Temple's inequality by Wick ordering in two dimensions

(a) A particle in two dimensions has H = −∇² + V with V = x⁴/5 + x²y²/10 + y⁴/10 + x² (ħ²/2m = 1). E₀ is its lowest energy. Enclose E₀ from the mean and variance of H in a Gaussian.
(b) As in (a), with V = x⁴/5 + x²y²/10 + y⁴/5 + x².
(c) As in (a), with V = x⁴/5 + x²y²/10 + y⁴ + x².

Bounds are rounded outwards (lower ones down, upper ones up), and energy variances are rounded up. Gaps and percentages come from the rounded numbers as printed.

(a) The ground state is unchanged by every reversal of coordinates that keeps V; let E₁ be the next such level. With V₀ = 25x²/16 + 9y²/16,
  V − V₀ = (1/5)(x² + y²/4 − 45/32)² + (7/80)(y² − 135/56)² − 405/448
V₀'s first such excited state is the one that grows as y² times its Gaussian, at 5/4 + 3/4 + 3/2 + 3/2 = 5, so E₁ ≥ 5 − 405/448 > 4 = ρ. If E₁ ≥ ρ, then (H − E₀)(H − ρ) ≥ 0, so a state of mean energy η < ρ and variance σ² gives Temple's bounds η − σ²/(ρ − η) ≤ E₀ ≤ η.

If a Gaussian φ² gives x the variance α, the Wick powers :x²: = x² − α, :x³: = x³ − 3αx and :x⁴: = x⁴ − 6αx² + 3α² are orthogonal, with ⟨(:xⁿ:)²⟩ = n!αⁿ. Mixed powers are their products. In them, the constant term of Hφ/φ is η and the rest gives σ².

Take φ = e^(−3x²/4 − y²/2), with variances (1/3, 1/2). Then
  Hφ/φ = x⁴/5 + x²y²/10 + y⁴/10 − 5x²/4 − y² + 5/2
    = (1/5):x⁴: + (1/10):x²y²: + (1/10):y⁴: − (4/5):x²: − (2/3):y²: + 209/120
  σ² = (1/5)²(8/27) + (1/10)²(1/9) + (1/10)²(3/2) + (4/5)²(2/9) + (2/3)²(1/2) ≤ 0.393
with 57% of that from :y²:. So η = 209/120 and E₀ ≥ 209/120 − 0.393/(4 − 209/120) > 1.567.

Take φ = e^(−5x²/8 − 3y²/8), with variances (2/5, 2/3). Then
  Hφ/φ = x⁴/5 + x²y²/10 + y⁴/10 − 9x²/16 − 9y²/16 + 2
    = (1/5):x⁴: + (1/10):x²y²: + (1/10):y⁴: − (19/1200):x²: − (49/400):y²: + 207/125
  σ² = (1/5)²(384/625) + (1/10)²(64/225) + (1/10)²(128/27) + (19/1200)²(8/25) + (49/400)²(8/9) ≤ 0.0883
with 54% of that from :y⁴:. So η = 207/125 and E₀ ≥ 207/125 − 0.0883/(4 − 207/125) > 1.618.

So 1.618 ≤ E₀ ≤ 1.656, a gap of 2.3% of the zero-point energy. Numerically (uncertified) E₀ ≈ 1.6414. On the same scale the lower bounds 1.567 and 1.618 miss it by 4.5% and 1.4%, and the upper bounds 1.742 and 1.656 by 6.1% and 0.89%.

(b) With V₀ = x² + y²,
  V − V₀ = (1/5)(x² + y²/4)² + (3/16)(y² − 8/3)² − 4/3
V₀'s first such excited state is the one that grows as x² times its Gaussian, at 1 + 1 + 2 + 2 = 6, so E₁ ≥ 6 − 4/3 = 14/3 = ρ.

Take φ = e^(−x²/2 − y²/2), with variances (1/2, 1/2). Then
  Hφ/φ = x⁴/5 + x²y²/10 + y⁴/5 − y² + 2
    = (1/5):x⁴: + (1/10):x²y²: + (1/5):y⁴: + (13/20):x²: − (7/20):y²: + 73/40
  σ² = (1/5)²(3/2) + (1/10)²(1/4) + (1/5)²(3/2) + (13/20)²(1/2) + (7/20)²(1/2) ≤ 0.395
with 53% of that from :x²:. So η = 73/40 and E₀ ≥ 73/40 − 0.395/(14/3 − 73/40) = 22997/13640 > 1.685.

Take φ = e^(−3x²/5 − 9y²/20), with variances (5/12, 5/9). Then
  Hφ/φ = x⁴/5 + x²y²/10 + y⁴/5 − 11x²/25 − 81y²/100 + 21/10
    = (1/5):x⁴: + (1/10):x²y²: + (1/5):y⁴: + (26/225):x²: − (61/600):y²: + 427/240
  σ² = (1/5)²(625/864) + (1/10)²(625/2916) + (1/5)²(5000/2187) + (26/225)²(25/72) + (61/600)²(50/81) ≤ 0.134
with 68% of that from :y⁴:. So η = 427/240 and E₀ ≥ 427/240 − 0.134/(14/3 − 427/240) = 53369/30800 > 1.732.

So 1.732 ≤ E₀ ≤ 1.780, a gap of 2.7% of the zero-point energy. Numerically (uncertified) E₀ ≈ 1.7632. On the same scale the lower bounds 1.685 and 1.732 miss it by 4.4% and 1.8%, and the upper bounds 1.825 and 1.780 by 3.5% and 0.95%.

(c) With V₀ = 9x²/4 + 9y²/4,
  V − V₀ = (1/5)(x² + y²/4 − 25/8)² + (79/80)(y² − 155/158)² − 1835/632
V₀'s first such excited state is the one that grows as x² times its Gaussian, at 3/2 + 3/2 + 3 + 3 = 9, so E₁ ≥ 9 − 1835/632 > 6 = ρ.

Take φ = e^(−x²/2 − y²), with variances (1/2, 1/4). Then
  Hφ/φ = x⁴/5 + x²y²/10 + y⁴ − 4y² + 3
    = (1/5):x⁴: + (1/10):x²y²: + :y⁴: + (5/8):x²: − (49/20):y²: + 47/20
  σ² = (1/5)²(3/2) + (1/10)²(1/16) + (3/32) + (5/8)²(1/2) + (49/20)²(1/8) ≤ 1.1
with 68% of that from :y²:. So η = 47/20 and E₀ ≥ 47/20 − 1.1/(6 − 47/20) = 2991/1460 > 2.048.

Take φ = e^(−2x²/3 − 3y²/4), with variances (3/8, 1/3). Then
  Hφ/φ = x⁴/5 + x²y²/10 + y⁴ − 7x²/9 − 9y²/4 + 17/6
    = (1/5):x⁴: + (1/10):x²y²: + :y⁴: − (53/180):x²: − (17/80):y²: + 711/320
  σ² = (1/5)²(243/512) + (1/10)²(1/16) + (8/27) + (53/180)²(9/32) + (17/80)²(2/9) ≤ 0.351
with 84% of that from :y⁴:. So η = 711/320 and E₀ ≥ 711/320 − 0.351/(6 − 711/320) > 2.128.

So 2.128 ≤ E₀ ≤ 2.222, a gap of 4.3% of the zero-point energy. Numerically (uncertified) E₀ ≈ 2.1934. On the same scale the lower bounds 2.048 and 2.128 miss it by 6.6% and 3.0%, and the upper bounds 2.350 and 2.222 by 7.1% and 1.3%.